Lattice gas on the cubic lattice of linked octahedra, with V₁, V₂, V₃, V₄ and V₅

The infinite cubic lattice of linked octahedra consists of the integer points (x, y, z) with exactly two coordinates divisible by 3, with metric R² = x² + y² + z². Each site has an occupation n = 0 or 1, and H = Σ V nᵢnⱼ, counting each pair once, with couplings labelled by symmetry class.

class | R² | example | pairs per site
1 | 1 | (1,0,0) to (2,0,0) | 1/2
2 | 2 | (1,0,0) to (0,1,0) | 2
3 | 4 | (−1,0,0) to (1,0,0) | 1/2
4 | 5 | (2,0,0) to (0,1,0) | 4
5 | 8 | (2,0,0) to (0,2,0) | 2

Bound the least energy per site E₀ at each density θ from 0 to 1/2, for (V₁, V₂, V₃, V₄, V₅) = (3, 1, 1, 1, −1), (−6, 5, 5, 6, 1) and (20, 13, 6, 5, 4).

With spatial averages θ = ⟨n⟩ and P = ⟨nᵢnⱼ⟩, the energy per site is E = (1/2)V₁P₁ + 2V₂P₂ + (1/2)V₃P₃ + 4V₄P₄ + 2V₅P₅. An inequality that holds in every state of a small cluster can be averaged over all the cluster's symmetry images. That makes it a linear constraint on these moments in any configuration, periodic or not. Below, a, b, c, … are the values on a cluster's sites, in order, and brackets give the classes of their pairs. Coexisting domains of two structures attain the chord between their points (θ, E). Kanamori's method proves a chord to be E₀ by writing E minus the chord as a sum of nonnegative terms.

For (3, 1, 1, 1, −1), E = (3/2)P₁ + 2P₂ + (1/2)P₃ + 4P₄ − 2P₅. A search of periodic cells suggests these structures, with moments (θ, P₁, P₂, P₃, P₄, P₅):
I: the empty lattice; (0, 0, 0, 0, 0, 0); E = 0
II: particles only at (1,−3,0), (0,4,0), (0,0,1), (2,0,3), (0,2,3), (0,0,5), with periods (−3,3,3), (6,3,0), (3,0,6) (42-site cell, space group R-3); (1/7, 0, 0, 0, 0, 1/7); E = −2/7
III: particles only at (0,0,−1), (3,1,0), (1,3,0), (0,0,1), (2,0,3), (0,2,3), with periods (3,3,3), (3,−3,3), (−3,3,3) (24-site cell, space group Im-3m); (1/4, 0, 0, 1/4, 0, 1/4); E = −3/8
IV: particles only where x + y − z ≡ 1, 5 mod 9 (18-site cell, space group P-3m1); (1/3, 0, 1/6, 0, 0, 1/3); E = −1/3
V: particles only where x + y + z ≡ 0 mod 2 (12-site cell, space group Fm-3m); (1/2, 0, 1/2, 1/2, 0, 1/2); E = 1/4

On the pair a (2,0,0), b (0,2,0) [in class 5], L₁ = ⟨b(1−a)⟩ = θ − P₅ ≥ 0.
Chord I–II is exact, as E + 2θ = 2L₁ + (3/2)P₁ + 2P₂ + (1/2)P₃ + 4P₄ ≥ 0.
On the 8-site cluster a (0,0,−1), b (0,−1,0), c (−1,0,0), d (1,0,0), e (2,0,0), f (0,1,0), g (0,2,0), k (0,0,1), add these lines, whose means follow the arrows:
  −2(a + b + c + d + f + k) → −12θ
  2(ab + ac + ad + af + bc + bd + bk + cf + ck + df + dk + fk) → 24P₂
  2(ak + bf + cd) → 6P₃
  2(be + cg + dg + ef) + ae + ag + ek + gk → 12P₄
  −2eg → −2P₅
Over 2⁸ states the least sum is −2, so L₂ = 1 − 6θ + 12P₂ + 3P₃ + 6P₄ − P₅ ≥ 0.
Chord II–III is exact, as E − (−(5/6)θ − 1/6) = (11/6)L₁ + (1/6)L₂ + (3/2)P₁ + 3P₄ ≥ 0.
On the sites of L₂, add:
  −(e + g) − 2(a + b + c + d + f + k) → −14θ
  de + fg → 2P₁
  ab + ac + ad + af + bc + bd + bk + cf + ck + df + dk + fk → 12P₂
  ak + bf + cd → 3P₃
  2(be + cg) + ae + ag + dg + ef + ek + gk → 10P₄
  −eg → −P₅
Over 2⁸ states the least sum is −3, so L₃ = 3 − 14θ + 2P₁ + 12P₂ + 3P₃ + 10P₄ − P₅ ≥ 0.
Chord III–IV is exact, as E − ((1/2)θ − 1/2) = (11/6)L₁ + (1/6)L₃ + (7/6)P₁ + (7/3)P₄ ≥ 0.
On (−1,0,0), (1,0,0), (0,2,0) [ab in class 3; ac, bc in 4], the integer N = a+b+c has ⟨N⟩ = 3θ and ⟨N²⟩ = 3θ + 2P₃ + 4P₄, so (N−1)(N−2) ≥ 0 gives L₄ = 1 − 3θ + P₃ + 2P₄ ≥ 0.
On (2,0,0), (0,1,0), (2,3,0) [ab in 4; bc in 5; ac in a further class 6, with R² = 9], (a+b−c)(a+b−c−1) ≥ 0 gives θ + P₄ − P₅ − P₆ ≥ 0. On a (1,0,0), b (2,0,0), c (0,1,0), d (3,1,0) [ab in 1; ac, bd in 2; ad, bc in 4; cd in 6], N = a+b+c+d has ⟨N⟩ = 4θ and ⟨N²⟩ = 4θ + 2P₁ + 4P₂ + 4P₄ + 2P₆, so (N−1)(N−2) ≥ 0 gives 1 − 4θ + P₁ + 2P₂ + 2P₄ + P₆ ≥ 0. Adding these two cancels P₆ and leaves L₅ = 1 − 3θ + P₁ + 2P₂ + 3P₄ − P₅ ≥ 0.
Chord IV–V is exact, as E − ((7/2)θ − 3/2) = L₁ + (1/2)L₄ + L₅ + (1/2)P₁ ≥ 0.

So at chemical potential μ the ground state has θ = 1/7 for −2 < μ < −5/6, θ = 1/4 for −5/6 < μ < 1/2 and θ = 1/3 for 1/2 < μ < 7/2. A linear program at fixed θ also bounds E₀, starting from the range that the one-site moment leaves each term alone (Fréchet's inequalities). The table gives its bound at the θ of II, III, IV and V as larger clusters are admitted, and the worst gap there, relative to the 5/4 by which V beats a random arrangement with the same θ, which has E = 3/2.

θ | 1/7 | 1/4 | 1/3 | 1/2 | gap
each term alone (Fréchet) | −2/7 | −1/2 | −2/3 | −1 | 100%
plus L on ≤ 3 sites | −2/7 | −1/2 | −2/3 | −3/4 | 80%
plus L on ≤ 4 sites | −2/7 | −1/2 | −1/3 | 1/4 | 10%
plus L on ≤ 8 sites | −2/7 | −3/8 | −1/3 | 1/4 | 0

For (−6, 5, 5, 6, 1), E = −3P₁ + 10P₂ + (5/2)P₃ + 24P₄ + 2P₅. The candidates are:
I: θ = 0, E = 0
VI: particles only where 3x + 3y + z ≡ 1, 2 mod 6 (12-site cell, space group I4/mmm); (1/6, 1/6, 0, 0, 0, 0); E = −1/2
VII: particles only where x ≡ 1, 2 mod 3 (6-site cell, space group P4/mmm); (1/3, 1/3, 0, 1/3, 0, 0); E = −1/6
VIII: particles only at (−1,0,0), (1,0,0), (2,0,0), (0,1,0), (0,2,0), (1,0,3), with periods (3,3,0), (3,0,3), (0,3,3) (12-site cell, space group Fmmm); (1/2, 1/2, 1/6, 1/3, 1/6, 1/6); E = 16/3

On (1,0,0), (2,0,0) [in class 1], L₆ = ⟨b(1−a)⟩ = θ − P₁ ≥ 0.
Chord I–VI is exact, as E + 3θ = 3L₆ + 10P₂ + (5/2)P₃ + 24P₄ + 2P₅ ≥ 0.
Chord VI–VII is exact, as E − (2θ − 5/6) = (5/6)L₂ + 3L₆ + 19P₄ + (17/6)P₅ ≥ 0.
On (2,0,0), (0,2,0), (0,0,1) [ac, bc in 4; ab in 5], (a+b+c−1)(a+b+c−2) ≥ 0 gives L₇ = 1 − 3θ + 2P₄ + P₅ ≥ 0.
On (2,0,0), (0,1,0), (0,0,1) [bc in 2; ab, ac in 4], (a+b+c−1)(a+b+c−2) ≥ 0 gives L₈ = 1 − 3θ + P₂ + 2P₄ ≥ 0.
On a (0,0,−1), b (0,−1,0), c (−2,0,0), d (1,0,0), e (2,0,0), f (0,1,0), g (0,2,0), k (0,0,1), add:
  −e − 2(a + b + c + k) → −9θ
  −de − 2fg → −3P₁
  ab + bk → 2P₂
  2bf + ak → 3P₃
  ac + ae + ag + bc + be + ck + ek + gk → 8P₄
  cg + eg → 2P₅
  cd − bg → 0, in a further class 6′, with R² = 9
Over 2⁸ states the least sum is −3, so L₉ = 3 − 9θ − 3P₁ + 2P₂ + 3P₃ + 8P₄ + 2P₅ ≥ 0.
Chord VII–VIII is exact, as E − (33θ − 67/6) = (1/2)L₆ + (1/3)L₇ + (25/3)L₈ + (5/6)L₉ ≥ 0.
So θ = 1/6 for −3 < μ < 2 and θ = 1/3 for 2 < μ < 33.

For (20, 13, 6, 5, 4), E = 10P₁ + 26P₂ + 3P₃ + 20P₄ + 8P₅. The candidates are:
I: θ = 0, E = 0
IX: particles only where x ≡ 2 mod 3 (6-site cell, space group P4mm); (1/6, 0, 0, 0, 0, 0); E = 0
X: particles only at (0,0,−1), (0,0,1), (1,0,3), with periods (3,0,0), (0,3,0), (0,0,6) (12-site cell, space group Pmm2); (1/4, 0, 0, 1/6, 1/24, 1/12); E = 2
VII: θ = 1/3, E = 13/3
XI: particles only at (0,0,−1), (1,0,0), (0,0,1), (1,0,3), (2,0,3), with periods (3,0,0), (0,3,0), (0,0,6) (12-site cell, space group Pmm2); (5/12, 1/6, 1/12, 1/3, 1/8, 1/6); E = 26/3
XII: particles only at (0,1,0), (0,2,0), (0,0,2), with periods (3,0,0), (0,3,0), (0,0,3) (6-site cell, space group Pmm2); (1/2, 1/3, 1/6, 1/3, 1/6, 1/6); E = 40/3

Chord I–IX is exact, as E = 10P₁ + 26P₂ + 3P₃ + 20P₄ + 8P₅ ≥ 0.
On the regular octahedron a (0,0,−1), b (0,−1,0), c (−1,0,0), d (1,0,0), e (0,1,0), f (0,0,1) [ab, ac, ad, ae, bc, bd, bf, ce, cf, de, df, ef in 2; af, be, cd in 3], N = a+b+c+d+e+f has ⟨N⟩ = 6θ and ⟨N²⟩ = 6θ + 24P₂ + 6P₃, so (N−1)(N−2) ≥ 0 gives L₁₀ = 1 − 6θ + 12P₂ + 3P₃ ≥ 0.
On a (0,0,−1), b (1,0,0), c (2,0,0), d (0,1,0), e (0,2,0), f (0,0,1) [bc, de in 1; ab, ad, bd, bf, df in 2; af in 3; ac, ae, be, cd, cf, ef in 4; ce in 5], N = a+b+c+d+e+f has ⟨N⟩ = 6θ and ⟨N²⟩ = 6θ + 4P₁ + 10P₂ + 2P₃ + 12P₄ + 2P₅, so (N−1)(N−2) ≥ 0 gives L₁₁ = 1 − 6θ + 2P₁ + 5P₂ + P₃ + 6P₄ + P₅ ≥ 0.
On a (1,0,0), b (2,0,0), c (0,1,0), d (0,2,0), e (0,0,1), f (0,0,2) [ab, cd, ef in 1; ac, ae, ce in 2; ad, af, bc, be, cf, de in 4; bd, bf, df in 5], N = a+b+c+d+e+f has ⟨N⟩ = 6θ and ⟨N²⟩ = 6θ + 6P₁ + 6P₂ + 12P₄ + 6P₅, so (N−1)(N−2) ≥ 0 gives L₁₂ = 1 − 6θ + 3P₁ + 3P₂ + 6P₄ + 3P₅ ≥ 0.
Chord IX–X is exact, as E − (24θ − 4) = (2/3)L₁₀ + L₁₁ + (7/3)L₁₂ + P₁ + 6P₂ ≥ 0.
On a (1,0,0), b (2,0,0), c (0,1,0), d (0,2,0), e (0,0,1) [ab, cd in 1; ac, ae, ce in 2; ad, bc, be, de in 4; bd in 5], N = a+b+c+d+e has ⟨N⟩ = 5θ and ⟨N²⟩ = 5θ + 4P₁ + 6P₂ + 8P₄ + 2P₅, so (N−1)(N−2) ≥ 0 gives L₁₃ = 1 − 5θ + 2P₁ + 3P₂ + 4P₄ + P₅ ≥ 0.
Chord X–VII is exact, as E − (28θ − 5) = L₁₀ + 2L₁₂ + 2L₁₃ + 2P₂ ≥ 0.
On the tetrahedron a (1,0,0), b (2,0,0), c (0,1,0), d (0,0,1) [ab in 1; ac, ad, cd in 2; bc, bd in 4], N = a+b+c+d has ⟨N⟩ = 4θ and ⟨N²⟩ = 4θ + 2P₁ + 6P₂ + 4P₄, so (N−1)(N−2) ≥ 0 gives L₁₄ = 1 − 4θ + P₁ + 3P₂ + 2P₄ ≥ 0.
On the sites of L₁₀, N = a+b+c+d+e+f has ⟨N⟩ = 6θ and ⟨N²⟩ = 6θ + 24P₂ + 6P₃, so (N−2)(N−3) ≥ 0 gives L₁₅ = 1 − 4θ + 4P₂ + P₃ ≥ 0.
On the sites of L₁₂, N = a+b+c+d+e+f has ⟨N⟩ = 6θ and ⟨N²⟩ = 6θ + 6P₁ + 6P₂ + 12P₄ + 6P₅, so (N−2)(N−3) ≥ 0 gives L₁₆ = 1 − 4θ + P₁ + P₂ + 2P₄ + P₅ ≥ 0.
Chord VII–XI is exact, as E − (52θ − 13) = 2L₁₄ + 3L₁₅ + 8L₁₆ ≥ 0.
On (1,0,0), (0,1,0), (0,0,1) [all pairs in class 2], (a+b+c−1)(a+b+c−2) ≥ 0 gives L₁₇ = 1 − 3θ + 3P₂ ≥ 0.
On a (0,0,−1), b (0,−1,0), c (−1,0,0), d (1,0,0), e (2,0,0), f (0,1,0), g (0,2,0), k (0,0,1), l (0,0,2), add:
  −4(a + b + c) − 5(e + g + l) − 9(d + f + k) → −54θ
  3(de + fg + kl) → 9P₁
  4(df + dk + fk) + 2(ad + af + bd + bk + cf + ck) + ab + ac + bc → 27P₂
  ak + bf + cd → 3P₃
  2(dg + dl + ef + ek + fl + gk) + ae + ag + be + bl + cg + cl → 18P₄
  eg + el + gl → 3P₅
Over 2⁹ states the least sum is −15, so L₁₈ = 5 − 18θ + 3P₁ + 9P₂ + P₃ + 6P₄ + P₅ ≥ 0.
Chord XI–XII is exact, as E − (56θ − 44/3) = 2L₁₅ + 7L₁₆ + (2/3)L₁₇ + L₁₈ ≥ 0.
So θ = 1/6 for 0 < μ < 24, θ = 1/4 for 24 < μ < 28, θ = 1/3 for 28 < μ < 52 and θ = 5/12 for 52 < μ < 56. At θ = 1/2 the linear program's bound, with Fréchet's inequalities always kept, drops from 40/3 to 38/3 without L₁₅, 110/9 without L₁₆, 53/4 without L₁₇ and 13 without L₁₈. No other single L matters there.

The searches whose results were kept took 0.6 s.